Weighted clusters for the spin-1/2 Heisenberg model in a field on a modulated simple cubic lattice, J = (1, 0.3, 1, 0.8), h = 3

Spins 1/2 sit on an infinite simple cubic lattice with a periodic pattern of couplings. Its 3D cell has four sites (A1, A2, B, C), and B(0,−1,−1) is B shifted by (0,−1,−1) cells. Each cell's twelve bonds form four symmetry classes:
class 1, J₁ = 1: A1–B, A1–B(0,−1,−1), A2–B, A2–B(−1,−1,0) (making sheets)
class 2, J₂ = 0.3: A1–C, A1–C(1,1,0), A2–C, A2–C(0,1,1) (making sheets)
class 3, J₃ = 1: A1–A2(1,0,0), A1–A2(0,0,−1) (making chains)
class 4, J₄ = 0.8: B–C(0,1,0), B–C(1,1,1) (making chains)
H = Σ J Sᵢ·Sⱼ − h Σ Sᶻᵢ counts each bond once, with h = 3 and ħ = 1. Bound the ground-state energy per site, e.

Bounds are rounded outwards (lower ones down, upper ones up), and the levels in the term-by-term sum down; a tiny safety margin can shift even round values. Unless stated otherwise, gaps and percentages come from the printed numbers.

Let c₁, c₂, c₃, c₄ be the means of ⟨S·S⟩ over each class and m(A), m(B), m(C) those of ⟨Sᶻ⟩ over each letter's sites. Then e = c₁ + 0.3 c₂ + 0.5 c₃ + 0.4 c₄ − 1.5 m(A) − 0.75 m(B) − 0.75 m(C). Let each bond take the field (15/23)|J| from an A site, (15/28)|J| from a B site and (15/14)|J| from a C site. One bond splits by its total Sᶻ, with levels −0.25 ± √(0.5² + (75/1288)²), −443/1288, 1087/1288 in class 1; −0.075 ± √(0.15² + (81/1288)²), −591/3220, 537/1610 in class 2; −0.75, 0.25, −37/92, 83/92 in class 3; −0.2 ± √(0.4² + (3/14)²), −31/70, 59/70 in class 4. Term by term, e ≥ −0.7534 − 0.2377 − (1/2) × 0.75 − (1/2) × 0.6538 = −1.6930.

Any state bounds e from above. These repeat a unit along the given cell vectors, perhaps with commuting or disjoint gates on top, so that interval arithmetic can evaluate them on the infinite lattice.
optimized unit | repeated by | e ≤
eight unentangled spins | (1,1,0) (1,0,1) (0,1,1) | −1.0894
eight spins with 24 commuting gates exp(−iθSᶻSᶻ), one a bond, in local axes | (1,1,0) (1,0,1) (0,1,1) | −1.1323
one 16-site cluster | (1,1,2) (1,1,0) (1,−1,0) | −1.1168
one 16-site cluster joined by four 4-site gates | (1,1,2) (1,1,0) (1,−1,0) | −1.1357

For Anderson's cluster bound, spread one cell's total couplings, 4 for c₁, 1.2 for c₂, 2 for c₃, 1.6 for c₄, −6 for m(A), −3 for m(B) and −3 for m(C), over the matching terms in a cluster, to make an operator W. Averaged over its symmetry copies, ⟨W⟩ = 4e in the ground state, so e ≥ λ/4 for its lowest eigenvalue λ. The weights can be tuned, and other terms added with weights that cancel over equivalent places, since neither changes that average. These are six of 50 clusters tried with tuned weights, each the best trade-off of bound and simplicity in its size range, except V, picked as a weaker contrast:
I, a square with two of its 16 neighbours: A1, B, C(0,1,0), A2(0,0,−1), B(0,0,−1), B(−1,−1,−1)
II, a class-2 bond with six of its ten neighbours: A1, C, A2(1,0,0), A2(0,0,−1), B(0,−1,0), B(−1,−1,−1), B, B(0,−1,−1)
III, a class-2 bond with eight of its ten neighbours: A1, C, A2, A2(0,−1,−1), B, B(0,−1,−1), A2(1,0,0), A2(0,0,−1), B(0,−1,0), B(−1,−1,−1)
IV, a class-2 bond with eight of its ten neighbours and two further sites: A1, C, A2, A2(0,−1,−1), B, B(0,−1,−1), A2(1,0,0), A2(0,0,−1), B(0,−1,0), B(−1,−1,−1), A2(1,1,0), A2(1,0,−1)
V, a class-4 bond with its ten neighbours: B, C(0,1,0), B(−1,0,−1), C(1,1,1), A1(−1,0,0), A1(0,1,0), A2(0,1,0), A2(0,0,−1), A1, A2, A1(0,1,1), A2(1,1,0)
VI, a class-2 bond with nine of its ten neighbours and two further sites: A1, C, C(1,1,0), A2, A2(0,−1,−1), B, B(0,−1,−1), A2(1,0,0), A2(0,0,−1), B(0,−1,0), B(−1,−1,−1), A2(1,1,0), A2(1,0,−1)

The table has certified lower bounds on e, with the number of free weights in brackets. The gap is from a row's best bound to the best trial state's energy, relative to that energy's magnitude, 1.1357.
cluster | sites | bonds by class | equal weights | tuned weights | added pair terms | added three-site terms | gap | seconds
I | 6 | 3+1+1+1 | −1.4046 | −1.2499 (3) | −1.2379 (7) | −1.2378 (15) | 9.0% | 0.2
II | 8 | 4+1+2+2 | −1.4101 | −1.2202 (3) | −1.2131 (7) | −1.2125 (15) | 6.8% | 0.9
III | 10 | 6+3+2+2 | −1.3114 | −1.2055 (6) | −1.1955 (16) | −1.1936 (46) | 5.1% | 2
IV | 12 | 8+3+2+2 | −1.3232 | −1.1966 (8) | −1.1891 (28) | −1.1872 (109) | 4.5% | 22
V | 12 | 4+4+4+3 | −1.3770 | −1.2021 (5) | −1.1992 (15) | −1.1965 (43) | 5.4% | 3
VI | 13 | 8+6+2+2 | −1.3622 | −1.1948 (11) | −1.1874 (41) | not run | 4.6% | 8
On IV, tuned weights close 68% of the gap from −1.3232, added pair terms 4.0% and added three-site terms 1.0%.

Number the sites of IV from 1 to 12. Each row's terms share its weight evenly.
for | terms | equal weight | mean in a ground state of that W | tuned weight
c₁ | 1–5, 1–6 | 1 | −0.298 | 2.55
c₁ | 3–5, 4–6 | 1 | −0.196 | 0.48
c₁ | 5–11, 6–12 | 1 | −0.065 | 0.46
c₁ | 7–9, 8–10 | 1 | −0.267 | 0.51
c₂ | 1–2 | 0.4 | −0.160 | 0.95
c₂ | 2–3, 2–4 | 0.8 | 0.063 | 0.25
c₃ | 1–7, 1–8 | 2 | −0.388 | 2
c₄ | 2–9, 2–10 | 1.6 | −0.164 | 1.6
m(A) | 1 | −6/7 | −0.101 | −3.98
m(A) | 3, 4 | −12/7 | 0.360 | −0.34
m(A) | 7, 8 | −12/7 | 0.297 | −1.5
m(A) | 11, 12 | −12/7 | 0.454 | −0.18
m(B) | 5, 6 | −1.5 | 0.160 | −1.82
m(B) | 9, 10 | −1.5 | 0.072 | −1.18
m(C) | 2 | −3 | 0.416 | −3
Equal weights let m(A) be −0.101 on site 1 but 0.454 on the equivalent site 11. Tuning gives these two terms the weights −4.0 and −0.090, and both means become 0.283 in a mixture of the tuned W's lowest states. For total Sᶻ = 0, 1, 2, 3, 4, W's lowest levels are −4.6445, −4.7366, −4.7869, −4.7863, −4.7035, and no other sector goes below the least of them. With these rounded weights, interval Cholesky factorization proves W ≥ −4.7869, so e ≥ −1.1968. The table's −1.1966 comes from a separate certificate, with the weights tuned to seven decimals.

That optimum still tells apart operators that the lattice makes equivalent. Added terms equalize the sets (a) and (b) in turn, each the best of up to four tried, using five of the 20 further free weights.
set | added terms | mean just before its turn | weight
(a) | SˣSˣ + SʸSʸ on 1–9, 1–10 | 0.156 | −0.96
(a) | SˣSˣ + SʸSʸ on 3–9, 3–10, 4–9, 4–10 | 0.189 | 0.2
(a) | SˣSˣ + SʸSʸ on 5–7, 5–8, 6–7, 6–8 | 0.197 | 0.76
(b) | SˣSˣ + SʸSʸ on 1–5, 1–6 | −0.228 | 1.75
(b) | SˣSˣ + SʸSʸ on 3–5, 4–6 | −0.233 | −0.47
(b) | SˣSˣ + SʸSʸ on 5–11, 6–12 | −0.232 | −0.39
(b) | SˣSˣ + SʸSʸ on 7–9, 8–10 | −0.237 | −0.89
The 15 earlier weights are now 1.81, 0.74, 0.69, 0.76, 0.73, 0.47, 2, 1.6, −4.25, −0.45, −1.07, −0.23, −1.76, −1.24, −3. With this rounding, W ≥ −4.7579, so e ≥ −1.1895, a gain of 0.0073. With unrounded weights, the two steps bring 77% and 23% of the gain. The table's −1.1891 comes from a separate certificate, with all 28 free weights tuned to seven decimals.

The best lower bound is the table's entry for IV with added three-site terms, whose certificate isn't printed. So −1.1872 ≤ e ≤ −1.1357, which is 0.0463 to 0.0978 below the unentangled state's −1.0894. Diagonalizing 16 sites with periods (1,1,2) (1,−1,0) (0,1,−1) gives an uncertified −1.1634.
uncertified mean | optimum of cluster IV | best trial state | difference × coefficient in e
c₁ | −0.2404 | −0.1887 | 0.0517
c₂ | 0.0086 | 0.0476 | 0.0117
c₃ | −0.1147 | −0.0770 | 0.0189
c₄ | −0.1357 | −0.0681 | 0.0270
m(A) | 0.2848 | 0.3042 | −0.0291
m(B) | 0.1381 | 0.1473 | −0.0069
m(C) | 0.4093 | 0.4385 | −0.0219
The last column adds up to 0.0514, which differs from cluster IV's gap of 0.0515 owing to rounding.

Retuning cluster IV, without added terms, at other values of h gives these bounds, beside some of its uncertified means:
h | e ≥ | m(A) | m(B) | m(C)
0 | −0.7976 | 0.00 | 0.00 | 0.00
1 | −0.8378 | 0.09 | 0.005 | 0.16
2 | −0.9707 | 0.19 | 0.04 | 0.32
4 | −1.5138 | 0.36 | 0.26 | 0.46
5 | −1.9501 | 0.50 | 0.50 | 0.50
7 | −2.9501 | 0.50 | 0.50 | 0.50
Used as a trial state at another h, the original ground state has energy e + (−0.5 m(A) − 0.25 m(B) − 0.25 m(C))(h − 3), which can't be below that row's bound. Since e ≤ −1.1357, h = 4 gives 0.5 m(A) + 0.25 m(B) + 0.25 m(C) ≤ (−1.5138 + 1.1357)/(−1) ≤ 0.379 and h = 2 gives 0.5 m(A) + 0.25 m(B) + 0.25 m(C) ≥ (−0.9707 + 1.1357)/1 ≥ 0.165.